Bound states of a waveguide junction with three leads

· · · A →
← B · C ·
· D E F G
· H I · ·
· · ↓ · ·

The lettered columns are 2, 1, 1 and 2 wide, and the rows, from the top, 2, 1, 1 and 2 high. Each arrow continues its row or column to infinity. With hard walls, bound the eigenvalues λₙ of −∇² below the continuum.

Bounds are rounded outwards (lower ones down, upper ones up). Gaps and binding energies come from the printed numbers.

The leads are 1 and 2 wide, so the continuum's edge is π²/4 = 2.467401. Hersch's method gives each shared border its own number p, and adds p∫ψ² over that border to the energy on one side and −p∫ψ² on the other, which changes nothing in total. Each piece then separates into intervals with these Robin coefficients at their ends (∞ at walls), and λ₁ is at least the lowest piece's level. The table gives each interval's two coefficients and its ground state, with rounded constants and coordinates measured within the piece, and adds up the exact levels, each rounded down.

piece | x ends: ground state | y ends: ground state | level ≥
A | (∞, 0.81): sin(1.96x) | (−1.44, ∞): sinh(1.43(2−y)) | 3.850 − 2.047 = 1.803
B | (2.84, ∞): sin(1.35(2−x)) | (−1, ∞): (1−y) | 1.819
C | (∞, ∞): sin(πx) | (−2.83, 1.44): cosh(2.84(1−y) + 0.56) | 9.869 − 8.045 = 1.824
D | (∞, 0.97): sin(1.14x) | (−0.17, 1): cos(0.716y + 0.23) | 1.295 + 0.512 = 1.807
E | (−0.97, 2.04): sinh(0.823(1−x) + 0.43) | (0.01, ∞): sin(1.58(1−y)) | −0.678 + 2.487 = 1.809
F | (−2.04, 2.84): sinh(2.03(1−x) + 0.90) | (∞, 2.83): sin(2.43y) | −4.114 + 5.913 = 1.799
G | (−2.84, ∞): sinh(2.84(2−x)) | (∞, ∞): sin(πy) | −8.066 + 9.869 = 1.803
H | (∞, 0.5): sin(1.01x) | (∞, 0.17): sin(0.881y) | 1.028 + 0.775 = 1.803
I | (−0.5, ∞): sin(1.17(1−x)) | (2.84, −0.01): sin(0.663y + 0.23) | 1.358 + 0.439 = 1.797

The leads at B and I, with p = −2.84, have π² − 2.84² ≥ 1.804 and the lead at A, with p = −0.81, has π²/4 − 0.81² ≥ 1.811. So λ₁ ≥ 1.797.

Cutting off a lead 1.5 widths down with a Robin wall of coefficient κ leaves a tail that costs at least its threshold minus κ². So λₙ is at least the smaller of that and the cut region's n-th level, which finite elements bound by Lehmann–Goerisch. The same functions, with tails that decay at the rate κ, give upper bounds. Binding is the edge minus the upper bound.

n | widest lead's κ | lower | upper | binding/edge | gap/binding
1 | 0.7498 | 1.90495 | 1.90498 | 22.8% | 0.0053%

Neumann cuts at the arrows' tails (Robin ones in narrower leads) leave level 2 at or above 3.950, so exactly one level lies below the edge. The maps give the trial probabilities in percent (uncertified).

n = 1, with under 1% in the leads:
 ·  · <1  ·
 3  · <1  ·
27  5 <1 <1
52 13  ·  ·